Raising a lower bound a few operators at a time: two C–C π bonds of para-xylylene with its C5–C6 bond stretched to 1.55 Å

para-xylylene (C₈H₈, SMILES C=C1C=CC(=C)C=C1, with its heavy atoms numbered from the left), with its C5–C6 bond stretched from 1.35 to 1.55 Å. Bond lengths in Å: C7–C8 1.34. We keep 4 electrons in 4 atom-centred combinations of RHF/6-31G orbitals, and freeze the other 52. They are 1 = p(C5), 2 = p(C6), 3 = p(C7), 4 = p(C8).

Let a_p and b_p remove an up and a down electron from orbital p, and E_pq = a_p†a_q + b_p†b_q. Then H = Σ h_pq E_pq + ½ Σ (pq|rs) (E_pq E_rs − δ_qr E_ps) is defined by these rounded integrals, with h_pq = h_qp and (pq|rs) = (qp|rs) = (rs|pq). Any others are set to zero. That can drop small repulsion integrals, apart from their mean field, which we add to h. With that and the rounding, this H is only a model of the active space. Energies are in millihartree.
h11 = −1111, h22 = −957, h33 = −1148, h44 = −1001, h12 = −107, h13 = −115, h14 = −1, h23 = 2, h24 = 5, h34 = −152
(11|11) = 598, (11|22) = 296, (11|33) = 306, (11|44) = 201, (22|22) = 545, (22|33) = 190, (22|44) = 136, (33|33) = 610, (33|44) = 328, (44|44) = 601
(12|12) = 5, (13|13) = 4, (34|34) = 6
(11|12) = −16, (11|13) = −7, (11|14) = 7, (11|23) = 3, (11|34) = −4, (22|12) = −12, (22|13) = −3, (22|23) = 5, (22|24) = 5, (22|34) = −2, (33|12) = −5, (33|13) = −7, (33|14) = 4, (33|23) = 4, (33|34) = −13, (44|12) = −2, (44|13) = −3, (44|14) = 6, (44|23) = −3, (44|24) = 5, (44|34) = −12

E₀ is the lowest energy of this finite-basis H for 4 electrons with total spin 0. ⟨H⟩ is linear in the moments γ_pq = ⟨E_pq⟩ and Γ(pq|rs) = ⟨E_pq E_rs⟩ − δ_qr γ_ps, the spin-free one- and two-electron reduced density matrices (RDMs). As H is real, we can take the state to be real, with γ_pq = γ_qp and Γ(pq|rs) = Γ(rs|pq) = Γ(qp|sr). Minimizing ⟨H⟩ over all values of the moments that meet a chosen set of necessary conditions is a semidefinite program, and gives a lower bound (the variational 2-RDM method, or bootstrap).

Our operators are the excitations E_pq, the triplet excitations M_pq = √6 b_p†a_q, the singlet pairs S_pq = b_q a_p + b_p a_q, the triplet pairs T_pq = √6 a_q a_p, the hole pairs S† and T†, and c_p = √2 a_p and c†. The square roots only clear fractions. Averaging a state over all directions of its spin leaves γ and Γ unchanged, so we always do so, for trial states too. Then γ and Γ determine the averages of our operators' products. Normal ordering gives
⟨E_pq†E_rs⟩ = δ_pr γ_qs + Γ(qp|rs)
⟨M_pq†M_rs⟩ = 3δ_pr γ_qs − Γ(qp|rs) − 2Γ(qs|rp)
⟨S_pq†S_rs⟩ = Γ(pr|qs) + Γ(ps|qr)
⟨T_pq†T_rs⟩ = Γ(pr|qs) − Γ(ps|qr)
For holes, add 2δ_pq w_rs + 2δ_rs w_pq − δ_ps w_rq − δ_rq w_ps to each Γ(pq|rs), where w = δ − γ.

The N-representability conditions that we impose are:
- Sum rules, two for the number of electrons and one for the total spin: R = Σ γ_pp − 4, R_pq = Σ_r Γ(pq|rr) − 3γ_pq and V_pq = Σ_r Γ(pr|rq) are zero.
- Box bounds: 0 ≤ γ_pp ≤ 2, 0 ≤ Γ(pp|qq) ≤ 4, and any other γ is within ±1 and Γ within ±2.
- ⟨A†A⟩ ≥ 0 for each single operator A above.
- The square O†O has ⟨O†O⟩ ≥ 0 for every real combination O of the operators in a chosen basis, so that their moment matrix ⟨A†B⟩ is positive semidefinite. It has a block for each type of operator, and the constant 1 counts as type E. Complete blocks give the P (S, T), Q (S†, T†) and G (E, M) conditions.

This H is small enough to diagonalize, so we do that first. To make a trial state, we take the main kets of the exact lowest state, and optimize and round their amplitudes. This trial state, which we don't normalize, gives an upper bound. In its kets, pq creates the singlet pair a_p†b_q† + a_q†b_p†, and pp creates a_p†b_p†.
ψ = 50|12 34⟩ + 38|12 44⟩ + 37|12 33⟩ + 37|22 34⟩ + 31|11 34⟩ + 28|22 33⟩ + 23|11 44⟩ + 22|22 44⟩ + 19|11 33⟩ − 18|24 33⟩ − 17|11 24⟩ + 12|14 22⟩ + 12|23 44⟩ − 11|11 23⟩ − 11|13 24⟩ + 10|13 22⟩ − 9|14 33⟩ + 8|13 44⟩ + 2|11 22⟩
Its energy is U ≈ −3179.673, and its correlation energy, counted from the determinant of its most occupied natural orbitals, is 55. The orbitals hold 0.95, 1.05, 1.00 and 1.00 electrons. By the gap we mean U minus the lower bound, and by a gain or loss a rise or fall of the lower bound. We also solve with complete blocks beforehand, and use that bound and E₀ to judge our progress and decide when to stop.

We start with an empty basis. The bound is then −4197.

At each step we look for single operators or small groups that would rule out the current minimizer, and shortlist them, mainly by cheap estimates that use ψ. We try each candidate by solving again, and keep the one that raises the bound most per operator. Those that we show or work through are picked afterwards: the winner, and a sample that favours large gains and violations. Choices are made before rounding, and ties or very near ties are broken arbitrarily. Gains, losses and computed bounds follow from the rounded gaps, so a very small gain or loss shows as zero. Moments, matrix entries, weights and other diagnostics are each rounded from unrounded values, so they can disagree in the last digits, or show as zero when small. Numbers are computed in floating point unless they are called proved. Proved bounds are rounded outwards, and the windows between them come from the printed numbers, as do percentages. By the minimizer we mean the optimal moments, taken near their analytic centre if they aren't unique.

The dual solution is a certificate: it writes ⟨H⟩ as the bound plus nonnegative terms, such as weighted squares. A term's slack is its value in ψ, so the slacks add up to the gap and show where the bound, or ψ, falls short. In a tight certificate, an operator's square can therefore have a large weight only if the operator nearly annihilates ψ. A certificate's split into squares isn't unique, so squares that we quote in different places can come from different splits.

Step 1. The gap is 1017. We try 22 candidates, and show 4.
Terms with most slack, taking at most one from each block: 248(1 − γ13) has 166; 328(1 − γ34) has 42.
The off-diagonal moments that lower the minimizer's energy most, relative to ψ, are γ13 = 1 (0.33 in ψ; coefficient −230 in ⟨H⟩, counting every term with this moment), Γ(11|12) = 2 (0.39 in ψ; coefficient −32 in ⟨H⟩), Γ(33|34) = 2 (0.44 in ψ; coefficient −26 in ⟨H⟩) and γ34 = 1 (0.87 in ψ; coefficient −304 in ⟨H⟩).
Gains from some candidates: M22, M41, M42 and M43 → 137; M41, M42 and M43 → 85; S11 and S12 → 50; S11, S12 and S22 → 100.
A larger group can help where its members can't. So when progress is slow, we may also add many of a block's operators at once, and repeatedly drop those that the certificate needs least. Of the groups along the way that are small enough for one step (never over 14) and keep over 15% of the gain that the pruning starts with, we take the one that gains most per operator. Blocks that are hardly violated or lack fewer than four operators are left out. A dash means that the operators added gain too little to be worth pruning, or that pruning left no such group.
block | lowest eigenvalue if complete | missing operators | gain from all | group left by pruning | its gain | per operator
E | −8.4 | 17 | 963 | 1, E11, E12, E13, E21, E31, E33, E34, E43, E44 | 779 | 78
M | −24 | 16 | 866 | M12, M13, M14, M21, M23, M24, M31, M32, M41, M42 | 698 | 70
S | −15 | 10 | 532 | S11, S12, S13, S14, S22, S23, S24, S33, S34, S44 | 532 | 53
S† | −12 | 10 | 421 | S11†, S12†, S13†, S14†, S23†, S24†, S33†, S34† | 344 | 43
T | −4.4 | 6 | 300 | T12, T13, T14, T23, T24, T34 | 300 | 50
T† | −4.4 | 6 | 300 | T12†, T13†, T14†, T23†, T24†, T34† | 300 | 50
c | −1.2 | 4 | 156 | c1, c2, c3, c4 | 156 | 39
c† | −1.2 | 4 | 50 | – | – | –
We keep the constant, E11, E12, E13, E21, E31, E33, E34, E43 and E44.

Step 2. The gap is 238.2. We try 22 candidates, and show 12.
Terms with most slack: the square of E13 + E31 + 0.83 E11 − 1.48 + … with weight 19 has 39; 12(2 − Γ(23|44)) has 23; 8.0(2 − Γ(14|22)) has 15.
(a) The minimizer has Γ(23|44) = 2 (0.08 in ψ; coefficient −6 in ⟨H⟩), Γ(11|23) = −1.20 (−0.12 in ψ; coefficient 6 in ⟨H⟩), γ11 = 1.00, γ33 = 1.00, γ44 = 1.00, Γ(11|11) = 0.25, Γ(11|44) = 1.00, Γ(23|32) = −1.00 and Γ(44|44) = 0.23. For O = E23 − 0.8 E44 + 0.6 E11,
⟨O†O⟩ = [γ33 + Γ(23|32)] + 0.64[γ44 + Γ(44|44)] + 0.36[γ11 + Γ(11|11)] − 1.6Γ(23|44) + 1.2Γ(11|23) − 0.96Γ(11|44) = 0.00 + 0.79 + 0.45 − 3.20 − 1.44 − 0.96 = −4.36, against 0.47 in ψ.
Adding E23 would constrain Γ(23|44) and Γ(23|34), whose box-bound terms have slack 23 + 9 = 32. It gains 59.1.
(b) The minimizer has Γ(14|22) = 2 (0.09 in ψ; coefficient 0 in ⟨H⟩), Γ(12|24) = 2 (−0.34 in ψ; coefficient 0 in ⟨H⟩), γ14 = −0.62 (0.01 in ψ; coefficient −2 in ⟨H⟩), Γ(11|22) = 0.84, Γ(12|21) = 0.84, Γ(22|44) = 0.97 and Γ(24|42) = −0.04. For O = M21 + M24,
⟨O†O⟩ = [3γ11 − 2Γ(11|22) − Γ(12|21)] + [3γ44 − 2Γ(22|44) − Γ(24|42)] + 2[3γ14 − Γ(12|24) − 2Γ(14|22)] = 0.48 + 1.10 − 15.72 = −14.14, against 2.4 in ψ.
Adding M21 and M24 would constrain Γ(14|22) and Γ(12|24), whose box-bound terms have slack 15 + 9 = 24. They gain 26.6.
(c) The minimizer has Γ(22|24) = −2 (−0.16 in ψ; coefficient 10 in ⟨H⟩), Γ(12|22) = 0.41 and Γ(22|22) = 0.20. For O = S24 + 0.8 S22 − 0.7 S12,
⟨O†O⟩ = [Γ(22|44) + Γ(24|42)] + 1.28Γ(22|22) + 0.49[Γ(11|22) + Γ(12|21)] + 3.2Γ(22|24) − 1.4[Γ(12|24) + Γ(14|22)] − 2.24Γ(12|22) = 0.93 + 0.26 + 0.82 − 6.40 − 5.60 − 0.92 = −10.91, against 0.6 in ψ.
Adding S12, S22 and S24 would constrain Γ(14|22), Γ(12|24) and Γ(22|24), whose box-bound terms have slack 15 + 9 + 9 = 33. They gain 37.1.
Gains from other candidates: E14 → 46.3; E32 → 50.2; E41 → 55.5; E42 → 51.7; M12 and M42 → 21.1; M22 and M42 → 14.6; M42 and M43 → 26.5; S24, S34 and S44 → 35.9; S12† and S24† → 16.5.
We keep E23, which moves an electron from p(C7) to p(C6).

Step 3. The gap is 179.1. We try 22 candidates, and show 8.
(a) The minimizer has Γ(34|43) = 0.81 (0.56 in ψ; coefficient 6 in ⟨H⟩), Γ(33|44) = 0.81 (0.72 in ψ), γ34 = 0.907 (0.873 in ψ; coefficient −304 in ⟨H⟩), γ33 = 1.01, γ44 = 0.99, Γ(33|33) = 0.31 and Γ(33|34) = 0.41. For O = M34 − 0.6 M33,
⟨O†O⟩ = [3γ44 − 2Γ(33|44) − Γ(34|43)] + 0.36[3γ33 − 3Γ(33|33)] − 1.2[3γ34 − 3Γ(33|34)] = 0.54 + 0.76 − 1.79 = −0.49, against 0.15 in ψ.
Adding M33 and M34 gains 15.6.
(b) The minimizer has γ24 = −1 (−0.27 in ψ; coefficient 10 in ⟨H⟩) and Γ(13|32) = 0.06 (−0.41 in ψ; coefficient 0 in ⟨H⟩). For A = E32, B = E31 and C = E34,
⟨A†A⟩ = γ22 + Γ(23|32) = 0.01
⟨A†B⟩ = γ12 + Γ(13|32) = 0.95, ⟨B†B⟩ = γ11 + Γ(13|31) = 0.87
⟨A†C⟩ = γ24 + Γ(23|34) = −0.84, ⟨B†C⟩ = γ14 + Γ(13|34) = 0.34, ⟨C†C⟩ = γ44 + Γ(34|43) = 1.79
So O = A − 0.6B + 0.4C has ⟨O†O⟩ = −1.4, against 0.17 in ψ.
Adding E32 gains 65.9.
Gains from other candidates: E41 → 57.1; M11, M41 and M42 → 17.8; M12 and M42 → 21.0; M14, M22 and M41 → 9.0; M21 and M24 → 25.9; S12† and S24† → 15.9.
We keep E32, which moves an electron from p(C6) to p(C7). To see why E32 and E31 go together, note that E32|22 34⟩ = E31|12 34⟩. These kets have amplitudes 37 and 50 in ψ, so they cancel in E32 − 0.74 E31. Its square averages to 0.18 in ψ, against 0.44 for E32 alone. The new certificate has E32 in the square of E32 − 0.8 E31 − 0.22 E13 + 0.09 E12 + …, with weight 56, and its cross terms with E32 supply −90 of the coefficient −214 of γ12 in ⟨H⟩.

In tables, O combines the new operators, and perhaps some already in the basis, so that its square has a negative average at the minimizer.

Step 4. The gap is 113.2. We try 22 candidates, and show 6.
Off the diagonal, the energy is lowered most by Γ(11|14) = −2 (0.05 in ψ; coefficient 14 in ⟨H⟩), Γ(24|44) = −1.01 (−0.13 in ψ; coefficient 10 in ⟨H⟩) and Γ(22|24) = −1.01 (−0.16 in ψ; coefficient 10 in ⟨H⟩).
The minimizer has Γ(14|22) = 2 (0.09 in ψ; coefficient 0 in ⟨H⟩), Γ(12|24) = 2 (−0.34 in ψ; coefficient 0 in ⟨H⟩), γ14 = −0.41 (0.01 in ψ; coefficient −2 in ⟨H⟩), γ11 = 0.95, γ44 = 0.99, Γ(11|22) = 0.89, Γ(12|21) = 0.82, Γ(22|44) = 1.03 and Γ(24|42) = −0.31. For O = M21 + 0.9 M24,
⟨O†O⟩ = [3γ11 − 2Γ(11|22) − Γ(12|21)] + 0.81[3γ44 − 2Γ(22|44) − Γ(24|42)] + 1.8[3γ14 − Γ(12|24) − 2Γ(14|22)] = 0.25 + 0.99 − 13.01 = −11.77, against 2.1 in ψ.
Adding M21 and M24 would constrain Γ(14|22) and Γ(12|24), whose box-bound terms have slack 15 + 9 = 24. They gain 24.9.
Other candidates:
add | O | ⟨O†O⟩ | in ψ | gain
E14 | E14 + 0.9 E11 | −3.1 | 1.5 | 46.9
E41 | E41 + 0.7 E11 − 0.6 E21 | −4.0 | 1.1 | 44.7
M11, M41 | M41 − 0.9 M11 | −7.2 | 3.5 | 2.6
S12, S24 | S24 − 0.9 S12 | −5.1 | 2.3 | 14.2
S12†, S24† | S24† − 0.9 S12† | −5.9 | 2.2 | 15.9
We keep E14, which moves an electron from p(C8) to p(C5).

Step 5. The gap is 66.3. We try 22 candidates, and show 8.
Terms with most slack: the square of E11 + 0.63 E44 + 0.61 E33 − 2.16 + … with weight 278 has 20.
(a) The minimizer has Γ(13|41) = −0.95 (−0.41 in ψ; coefficient 0 in ⟨H⟩), Γ(12|41) = 0.93 (0.15 in ψ; coefficient 0 in ⟨H⟩), γ11 = 0.94, Γ(12|21) = 0.86, Γ(12|31) = 0.30, Γ(13|31) = −0.35 and Γ(14|41) = −0.62. For O = E41 + 0.8 E31 − 0.4 E21,
⟨O†O⟩ = [γ11 + Γ(14|41)] + 0.64[γ11 + Γ(13|31)] + 0.16[γ11 + Γ(12|21)] + 1.6Γ(13|41) − 0.8Γ(12|41) − 0.64Γ(12|31) = 0.32 + 0.38 + 0.29 − 1.52 − 0.74 − 0.19 = −1.46, against 0.11 in ψ.
Adding E41 gains 10.2.
(b) The minimizer has Γ(12|12) = −0.60 (0.24 in ψ; coefficient 5 in ⟨H⟩), γ22 = 1.06 and Γ(11|22) = 0.89. For O = M21 − 0.9 M12,
⟨O†O⟩ = [3γ11 − 2Γ(11|22) − Γ(12|21)] + 0.81[3γ22 − 2Γ(11|22) − Γ(12|21)] + 5.4Γ(12|12) = 0.18 + 0.44 − 3.24 = −2.62, against 2.9 in ψ.
Adding M12 and M21 gains 5.4.
Gains from other candidates: E24 → 5.4; M12, M14 and M21 → 5.9; M12, M41 and M43 → 3.4; S11 and S22 → 5.1; S11 and S24 → 1.7; S11†, S12† and S22† → 19.1.
We keep E41, which moves an electron from p(C5) to p(C8). Note that E41|12 33⟩ = −E31|12 34⟩. These kets have amplitudes 37 and 50 in ψ, so they cancel in E41 + 0.74 E31. Its square averages to 0.15 in ψ, against 0.38 for E41 alone. The new certificate has E41 in the square of E41 + 0.81 E31 + 0.11 E44 − 0.46 + …, with weight 48, and its cross terms with E41 supply 11 of the coefficient 12 of Γ(14|44) in ⟨H⟩.

Step 6. The gap is 56.1. We try 22 candidates, and show 9.
(a) The minimizer has Γ(12|21) = 0.74 (0.59 in ψ; coefficient 5 in ⟨H⟩). For A = T12† and B = T23†,
⟨A†A⟩ = 6 − 3γ11 − 3γ22 + Γ(11|22) − Γ(12|21) = 0.089
⟨A†B⟩ = 3γ13 + Γ(12|23) − Γ(13|22) = 0.48, ⟨B†B⟩ = 6 − 3γ22 − 3γ33 + Γ(22|33) − Γ(23|32) = 1.53
So O = A − 0.3B has ⟨O†O⟩ = −0.061, against 0.0092 in ψ.
Adding T12† and T23† gains 0.9.
(b) The minimizer has Γ(34|34) = −0.25 (0.28 in ψ; coefficient 6 in ⟨H⟩), Γ(33|33) = 0.22, Γ(33|34) = 0.42, Γ(33|44) = 0.83, Γ(34|43) = 0.74, Γ(34|44) = 0.42 and Γ(44|44) = 0.18. For O = S33 + S44 − 0.7 S34,
⟨O†O⟩ = 2Γ(33|33) + 2Γ(44|44) + 0.49[Γ(33|44) + Γ(34|43)] + 4Γ(34|34) − 2.8Γ(33|34) − 2.8Γ(34|44) = 0.44 + 0.36 + 0.77 − 1.00 − 1.18 − 1.18 = −1.79, against 0.60 in ψ.
Adding S33, S34 and S44 gains 19.6.
Gains from other candidates: E42 → 0.0; M12, M21 and M22 → 17.9; M33, M34 and M43 → 18.8; M34, M43 and M44 → 17.2; S11, S12 and S22 → 19.5; S33†, S34† and S44† → 18.8; T14 and T34 → 0.9.
We keep S33, S34 and S44. The operator S34 − S44 takes an electron from the antibonding combination of p(C7) and p(C8), φ3 − φ4 (where φ_p is orbital p), which holds only 0.13 electrons. So its square averages to only 0.15 in ψ, against 1.3 for S34 alone. The new certificate has S34 in the square of S34 − 0.94 S44 − 0.76 S33, with weight 21.

Step 7. The gap is 36.5. We try 22 candidates, and show 10.
Slack in each block or other part of the certificate, leaving out any that rounds to zero: E 35.4, S 1.1.
Terms with most slack: the square of E11 − 0.59 E12 + 0.39 E44 − 1.05 + … with weight 77 has 13.
Off the diagonal, the energy is lowered most by Γ(12|12) = −0.29 (0.24 in ψ; coefficient 5 in ⟨H⟩) and γ13 = 0.340 (0.332 in ψ; coefficient −230 in ⟨H⟩).
add | O | ⟨O†O⟩ | in ψ | gain
E24 | E14 − 0.7 E13 + 0.7 E24 + 0.4 E11 | −0.44 | 0.19 | 0.7
E42 | E41 + 0.7 E31 − 0.7 E42 − 0.4 E44 | −0.36 | 0.20 | 0.0
M11, M12, M21 | M21 − 0.9 M12 + 0.7 M11 | −2.7 | 0.60 | 17.8
M12, M21, M22 | M12 − M21 + 0.7 M22 | −2.8 | 0.80 | 16.2
S11, S12, S22 | S11 + S22 − 0.7 S12 | −1.9 | 0.45 | 18.6
S11†, S12†, S22† | S22† + 0.9 S11† + 0.7 S12† | −1.7 | 0.35 | 16.9
S12†, S22† | S22† + 0.5 S12† | −0.11 | 0.021 | 4.0
T14, T34 | T34 − 0.3 T14 | −0.087 | 0.0092 | 1.6
T24, T34 | T34 − 0.3 T24 | −0.063 | 0.042 | 0.8
T12†, T23† | T12† − 0.3 T23† | −0.087 | 0.0092 | 1.6
We keep S11, S12 and S22. Note that S22|22 34⟩ = S12|12 34⟩. These kets have amplitudes 37 and 50 in ψ, so they cancel in S22 − 0.74 S12. Its square averages to 0.040 in ψ, against 0.65 for S22 alone. The new certificate has S12 in the square of S12 − 0.91 S11 − 0.85 S22 − 0.08 S33, with weight 17.

Step 8. The gap is 17.94. We try 22 candidates, and show 10.
(a) The minimizer has Γ(24|44) = −0.30 (−0.13 in ψ; coefficient 10 in ⟨H⟩), Γ(22|24) = −0.30 (−0.16 in ψ; coefficient 10 in ⟨H⟩), Γ(22|22) = 0.31, Γ(22|44) = 1.02, Γ(24|24) = −0.03, Γ(24|42) = −0.33 and Γ(44|44) = 0.26. For O = S24 + 0.8 S22 + 0.8 S44,
⟨O†O⟩ = [Γ(22|44) + Γ(24|42)] + 1.28Γ(22|22) + 1.28Γ(44|44) + 3.2Γ(22|24) + 3.2Γ(24|44) + 2.56Γ(24|24) = 0.69 + 0.40 + 0.33 − 0.96 − 0.96 − 0.08 = −0.58, against 0.65 in ψ.
Adding S24 gains 1.52.
(b) The minimizer has Γ(13|42) = 0 (−0.50 in ψ; coefficient 0 in ⟨H⟩) and Γ(11|24) = −0.50 (−0.26 in ψ; coefficient 0 in ⟨H⟩). For A = E14, B = E13, C = E24 and D = E11,
⟨A†A⟩ = γ44 + Γ(14|41) = 0.42
⟨A†B⟩ = γ34 + Γ(13|41) = 0.46, ⟨B†B⟩ = γ33 + Γ(13|31) = 0.69
⟨A†C⟩ = Γ(14|42) = −0.42, ⟨B†C⟩ = Γ(13|42) = 0, ⟨C†C⟩ = γ44 + Γ(24|42) = 0.67
⟨A†D⟩ = γ14 + Γ(11|14) = 0.04, ⟨B†D⟩ = γ13 + Γ(11|13) = 0.50, ⟨C†D⟩ = Γ(11|24) = −0.50, ⟨D†D⟩ = γ11 + Γ(11|11) = 1.19
So O = A − 0.8B + 0.8C + 0.5D has ⟨O†O⟩ = −0.58, against 0.31 in ψ.
Adding E24 gains 1.35.
Gains from other candidates: E42 → 0.71; S13 → 1.25; S14 → 0.00; S12† and S22† → 0.63; S14† and S23† → 0.00; S14†, S23† and S34† → 0.00; T14 and T34 → 0.31; T12† and T23† → 0.31.
We keep S24, which takes a singlet pair from p(C6) and p(C8).

Step 9. The gap is 16.42. We try 22 candidates, and show 6.
Off the diagonal, the energy is lowered most by γ13 = 0.352 (0.332 in ψ; coefficient −230 in ⟨H⟩), γ12 = 0.853 (0.836 in ψ; coefficient −214 in ⟨H⟩) and γ24 = −0.33 (−0.27 in ψ; coefficient 10 in ⟨H⟩).
add | O | ⟨O†O⟩ | in ψ | gain
E24 | E23 + 0.6 E13 − 0.6 E24 − 0.4 | −0.34 | 0.13 | 1.00
E42 | E41 − 0.7 E42 + 0.6 E31 − 0.4 E44 | −0.41 | 0.15 | 0.52
S13 | S11 − 0.5 S12 − 0.5 S13 + 0.3 S33 | −0.052 | 0.034 | 1.22
S14, S23 | S14 − S23 | −0.57 | 0.20 | 2.29
S23 | S23 − S24 − 0.5 S22 − 0.4 S44 | −0.27 | 0.13 | 0.92
T12†, T23† | T12† − 0.3 T23† | −0.051 | 0.0092 | 1.13
We keep S13, which takes a singlet pair from p(C5) and p(C7). The new certificate has S13 in the square of S11 − 0.79 S12 + 0.71 S33 − 0.42 S13 + …, with weight 16.

Step 10. The gap is 15.20. We try 24 candidates, and show 8.
Terms with most slack: the square of E13 − 0.88 E14 + 0.79 E44 − 1.76 + … with weight 50 has 4.3; the square of S34 − S33 − 0.91 S44 − 0.85 S11 + … with weight 13 has 1.3.
(a) The minimizer has γ12 = 0.858 (0.836 in ψ; coefficient −214 in ⟨H⟩) and Γ(12|22) = 0.447 (0.455 in ψ; coefficient −24 in ⟨H⟩). For A = S22† and B = S12†,
⟨A†A⟩ = 4 − 4γ22 + 2Γ(22|22) = 0.434
⟨A†B⟩ = −2γ12 + 2Γ(12|22) = −0.822, ⟨B†B⟩ = 2 − γ11 − γ22 + Γ(11|22) + Γ(12|21) = 1.43
So O = A + 0.6B has ⟨O†O⟩ = −0.038, against 0.016 in ψ.
Adding S12† and S22† gains 0.37.
(b) The minimizer has Γ(13|42) = 0 (−0.50 in ψ; coefficient 0 in ⟨H⟩), γ11 = 0.95, γ12 = 0.86, γ22 = 1.05, Γ(13|31) = −0.31, Γ(13|41) = −0.40, Γ(14|41) = −0.60, Γ(14|42) = −0.42 and Γ(24|42) = −0.34. For O = E41 + 0.5 E31 − 0.5 E42,
⟨O†O⟩ = [γ11 + Γ(14|41)] + 0.25[γ11 + Γ(13|31)] + 0.25[γ22 + Γ(24|42)] + Γ(13|41) − [γ12 + Γ(14|42)] − 0.5Γ(13|42) = 0.350 + 0.160 + 0.178 − 0.400 − 0.440 + 0.000 = −0.152, against 0.17 in ψ.
Adding E42 gains 0.81.
(c) The minimizer has Γ(12|34) = 0.56 (0.71 in ψ; coefficient 0 in ⟨H⟩) and Γ(14|41) = −0.599 (−0.570 in ψ; coefficient 0 in ⟨H⟩). For A = S14, B = S13 and C = S24,
⟨A†A⟩ = Γ(11|44) + Γ(14|41) = 0.34
⟨A†B⟩ = Γ(11|34) + Γ(13|41) = 0.44, ⟨B†B⟩ = Γ(11|33) + Γ(13|31) = 0.58
⟨A†C⟩ = Γ(12|44) + Γ(14|42) = 0.45, ⟨B†C⟩ = Γ(12|34) + Γ(14|32) = 0.22, ⟨C†C⟩ = Γ(22|44) + Γ(24|42) = 0.69
So O = A − 0.5B − 0.4C has ⟨O†O⟩ = −0.12, against 0.054 in ψ.
Adding S14 gains 1.43.
Gains from other candidates: E24 → 1.30; S14 and S23 → 4.03; T12† and T23† → 1.19; T12†, T24† and T34† → 1.69; T24† and T34† → 0.34.
We keep S14 and S23. Note that S23|12 33⟩ = S24|12 34⟩. These kets have amplitudes 37 and 50 in ψ, so they cancel in S23 − 0.74 S24. Its square averages to 0.16 in ψ, against 0.43 for S23 alone. The new certificate has S23 in the square of S23 − 0.61 S24 + 0.32 S33 − 0.28 S13 + …, with weight 40.

Step 11. The gap is 11.17. We try 22 candidates, and show 10.
(a) The minimizer has Γ(12|21) = 0.675 (0.59 in ψ; coefficient 5 in ⟨H⟩), Γ(11|22) = 0.773, Γ(12|23) = −0.16, Γ(13|22) = 0.34, Γ(22|33) = 1.04 and Γ(23|32) = −0.64. For O = T12 + 0.3 T23,
⟨O†O⟩ = [Γ(11|22) − Γ(12|21)] + 0.09[Γ(22|33) − Γ(23|32)] + 0.6[Γ(12|23) − Γ(13|22)] = 0.098 + 0.151 − 0.300 = −0.051, against 0.0081 in ψ.
Adding T12 and T23 gains 2.14.
(b) The minimizer has Γ(34|43) = 0.65 (0.56 in ψ; coefficient 6 in ⟨H⟩). For A = T34† and B = T14†,
⟨A†A⟩ = 6 − 3γ33 − 3γ44 + Γ(33|44) − Γ(34|43) = 0.098
⟨A†B⟩ = −3γ13 + Γ(13|44) − Γ(14|43) = −0.50, ⟨B†B⟩ = 6 − 3γ11 − 3γ44 + Γ(11|44) − Γ(14|41) = 1.68
So O = A + 0.3B has ⟨O†O⟩ = −0.051, against 0.0081 in ψ.
Adding T14† and T34† gains 2.14.
(c) The minimizer has Γ(12|24) = −0.36, Γ(14|22) = 0.10, Γ(22|44) = 1.01 and Γ(24|42) = −0.35. For O = T12 + 0.3 T24,
⟨O†O⟩ = [Γ(11|22) − Γ(12|21)] + 0.09[Γ(22|44) − Γ(24|42)] + 0.6[Γ(12|24) − Γ(14|22)] = 0.098 + 0.122 − 0.276 = −0.056, against 0.029 in ψ.
Adding T12 and T24 gains 1.60.
Gains from other candidates: E24 → 0.49; E42 → 0.52; M14, M34 and M44 → 2.56; T13 and T34 → 1.17; T12† and T13† → 1.05; T14†, T24† and T34† → 2.52; T24† and T34† → 1.35.
We keep T12 and T23. Note that T12|11 24⟩ = T23|12 34⟩. These kets have amplitudes −17 and 50 in ψ, so they cancel in T12 + 0.34 T23. Its square averages to 0.0093 in ψ, against 0.17 for T12 alone. The new certificate has T23 in the square of T12 + 0.32 T23, with weight 60.

With 26 operators added, the bound is −3188.70 and the gap is 9.03. We stop here to keep the program small.

Gains from completing one block: E → 0.65; M → 6.15; S† → 1.47; T → 2.61; T† → 2.61.
Completing every block, which gives all of P, Q and G, would leave a gap of 1.870. Adding the T1 and T2 conditions as well, ⟨O†O + OO†⟩ ≥ 0 for every cubic O, would leave 0.260.

For a proof in whole numbers, we take the conditions that we chose, and leave out operators or split blocks wherever that loses little. We then search for whole numbers near their sum-of-squares certificate for 10⟨H⟩, by lattice reduction and simulated annealing, having found nothing good enough for 2⟨H⟩ or 4⟨H⟩. Each Gram matrix Z below is given by its lower triangle. It is positive semidefinite, since in Gaussian elimination every pivot is positive, and so Σ Z_AB ⟨A†B⟩ ≥ 0.

1: 21704
E44: −7778 3708
E33: −8006 2606 3511
E11: −6254 1623 2007 2694
E21: −2094 596 632 891 302
E12: 2084 −610 −727 −775 −257 238
E34: −174 492 −173 −126 −12 29 231
E43: 269 −466 173 5 −29 1 −212 213
E13: −1297 459 647 210 68 −107 −39 30 206
E31: 1062 −676 −421 2 −17 42 −123 91 −102 205
E14: 608 −83 −242 −283 −99 91 59 −28 −95 −2 114
E23: 567 −270 −144 −163 −62 48 −50 43 9 49 −2 48
E32: −208 196 −4 25 22 −10 73 −64 −13 −60 6 −32 42
E41: −413 135 189 93 25 −33 −12 12 30 −6 0 −6 −9 25
Pivots: 21704, 921, 483, 6.1, 3.0, 2.2, 1.7, 1.1, 2.3, 1.9, 3.7, 0.35, 1.7, 0.13

S33: 545
S44: 121 480
S34: −368 −376 449
S23: 40 0 −38 442
S11: 61 0 −14 −55 355
S14: −26 26 −31 0 152 351
S13: −237 20 115 −30 −230 −212 320
S24: 57 45 −32 −313 66 −81 11 273
S12: −18 0 0 −68 −216 −38 92 22 203
S22: 16 0 0 −29 141 0 −35 45 −138 124
Pivots: 545, 453, 9.4, 409, 310, 120, 7.6, 3.0, 4.2, 0.94

T12: 562
T23: 180 58
Pivots: 562, 0.35

Sum rules: −2548 R − 240 R11 + 150 R12 + 436 R13 − 44 R14 + 2434 R22 + 152 R23 + 76 R24 − 1034 R33 + 586 R34 − 1347 R44 − 174 V11 + 162 V12 − 80 V13 − 44 V14 + 43 V22 + 64 V23 − 156 V24 − 517 V33 + 626 V34 − 316 V44
Subtract the averages of all these from 10⟨H⟩. For example, these coefficients of 10⟨H⟩ split as follows:
γ12: −2140 = −1690 (E) − 450 (sum rules)
γ13: −2300 = −992 (E) − 1308 (sum rules)
γ34: −3040 = −1278 (E) − 1758 (sum rules) − 4 (remainder)
Γ(11|12): −320 = 232 (E) − 864 (S) + 312 (sum rules)
Γ(11|34): −80 = −242 (E) − 424 (S) + 586 (sum rules)
Γ(12|22): −240 = −552 (S) + 312 (sum rules)
Γ(12|33): −100 = −190 (E) − 60 (S) + 150 (sum rules)
Γ(22|34): −40 = −626 (S) + 586 (sum rules)
Γ(33|34): −260 = −1472 (S) + 1212 (sum rules)
Γ(34|44): −240 = 52 (E) − 1504 (S) + 1212 (sum rules)
The remainder is −31896 − 4γ34 + Γ(11|22), which by the box bounds is at least −31900.
So E₀ ≥ −31900/10. The computed bound was −3188.70, so this shorter proof gives up 1.30.

With the trial state, we have proved −3190.00 ≤ E₀ ≤ −3179.67, a window of 10.33, or 19% of ψ's correlation energy. Our earlier diagonalization gave E₀ ≈ −3179.93, so the lower bound is off by 10.07 and the upper by 0.26.